An infinite zigzag chain of Br, with a cell of 7.8 bohr and model ions

The chain runs along x with period a = 7.8 bohr, and each cell holds Br at (0, 1.25, 0), (1/2, −1.25, 0), given as (x/a, y, z) with y and z in bohr. The atoms are clamped model ions, with Z = 7, r_c = 0.8 for Br. They repel as point charges, and attract an electron by −Z[erf(2r/r_c + 2) + erf(2r/r_c − 2)]/2r. Electrons, N = 14 per cell, move in all of three-dimensional space with kinetic energy p²/2 and repulsion 1/r (atomic units). Bound the ground-state energy per cell, e, in the limit of long periodic supercells.

Bounds are rounded outwards (lower ones down, upper ones up). Gaps and percentages come from the printed numbers.

From below. Replace the repulsion by erf(r/s)/r with s = 1.4, which is smaller and has a positive Fourier transform. Its energy then lies above its tangent at any reference charge (Onsager). Neutralize each ion by Gaussian clouds ∝ exp(−r²/w²), with the charges 7 (w = 1.7). The electrons become independent, and a cloud of charge q adds q erf(r/√(w² + s²))/r to its ion's potential, which makes it short-ranged:

r | 0.4 | 0.8 | 2 | 3 | 4
Br | 2.2 | −0.94 | −0.70 | −0.13 | −0.018

The constants per cell are −N/(s√π) = −5.642 for the electrons' self-energy, −19.874 for the clouds', and 0.393 from the leftover repulsions Σqq′ erfc(d/√(w² + w′² + s²))/d between sites at distance d. They come from these pairs, at unrounded d:

pair | d | number per cell | energy
Br–Br | 4.632 | 2 | 0.392
others | – | – | 0.0009

Neumann walls can only lower the levels, so cut space at a centred tube of cross-section 12 × 10. Outside it the potential exceeds −0.0038, so nothing there lies below the Fermi level, −0.120. Each screened ion's potential is negative from the walls on, so adding its mirror images lowers the potential inside and makes it periodic. Those bands are certified with 3674 cosine and plane waves, where a Schur complement for the others costs 0.010, and on 14 k-points, where concavity in k costs 0.0058. With both allowances they sum to at least −5.565, and the occupied ones, with all but the farthest waves' part of that complement, are:

band | parity | near k = 0 | sampled range | electrons | energy
1 | even in z | −0.813 | −0.813 to −0.769 | 2 | −1.591
2 | even in z | −0.695 | −0.757 to −0.695 | 2 | −1.443
3 | even in z | −0.368 | −0.368 to −0.332 | 2 | −0.711
4 | even in z | −0.251 | −0.319 to −0.251 | 2 | −0.561
5 | odd in z | −0.273 | −0.273 to −0.233 | 2 | −0.515
6 | odd in z | −0.175 | −0.222 to −0.175 | 2 | −0.389
7 | even in z | −0.221 | −0.221 to −0.120 | 2 | −0.348
The energies total −5.558. Concavity, the farthest waves and rounding take off another 0.007.

From above. Take Bloch orbitals that vanish on the walls (3180 waves, periodic parts frozen around each of 5 k-points). Confining the electric field to the tube can only raise its energy (Thomson), which bounds the electrostatics by an Ewald sum over mirror images, whose cores only repel. The freezing damps exchange at separation r by no more than a factor 1 − (r/21)², and what lies beyond is negative and dropped.

trial state | kinetic | ions and Hartree ≤ | exchange ≤ | e ≤ | time
unpolarized | 8.644 | −30.273 | −4.611 | −26.24 | 3 s

The lower bound depends on the clouds as follows, each with its own s. The sums list the three constants in the order above, and gaps are relative to the trial state's exchange energy.

clouds | s | constants + bands | e ≥ | gap to −26.24, over 4.611 | time
points (w = 0) | 2.2 | −3.590 − 25.132 + 0.061 − 5.535 | −34.20 | 173% | 5 s
7 (w = 1.7) | 1.4 | −5.642 − 19.874 + 0.393 − 5.565 | −30.69 | 97% | 5 s

At fixed clouds, s trades two losses, measured here in the best trial state: the dropped repulsion erfc(r/s)/r, mirror images included, and the energy of the density's fluctuations about its mean.

s | dropped repulsion | fluctuations | constants + bands | e ≥
0.63 | 0.417 | 8.29 | −12.538 − 22.247 + 0.178 − 1.417 | −36.03
0.98 | 1.01 | 4.20 | −8.060 − 21.297 + 0.246 − 2.630 | −31.75
1.4 | 2.05 | 2.25 | −5.642 − 19.874 + 0.393 − 5.565 | −30.69
1.8 | 3.29 | 1.40 | −4.388 − 18.410 + 0.620 − 9.122 | −31.30
2.1 | 4.32 | 1.03 | −3.761 − 17.321 + 0.856 − 11.982 | −32.21

The walls can also be moved in. The spreads are the electrons' uncertified rms y and z.

tube | potential outside ≥ | e ≥ (Neumann) | spread | e ≤ (Dirichlet) | spread
8 × 6 | −0.26 | −31.39 | some at the floor | −25.42 | 1.60, 1.08
10 × 8 | −0.036 | −30.76 | 1.73, 1.23 | −26.13 | 1.69, 1.19
12 × 10 | −0.0038 | −30.69 | 1.70, 1.21 | −26.24 | 1.73, 1.24

So −30.69 ≤ e ≤ −26.24, a gap of 0.318 per electron. Per cell it is 97% of the trial exchange energy and 17% of the upper bound's size. Narrowing the tube to 8 × 6 costs 0.70 below and 0.82 above, and there the proved floor outside, which is not sharp, limits the Fermi level. At s = 1.4 the two losses make up 46.1% and 50.6% of the gap, and the band sum's allowances 0.4%, which leaves 2.9% for the rest.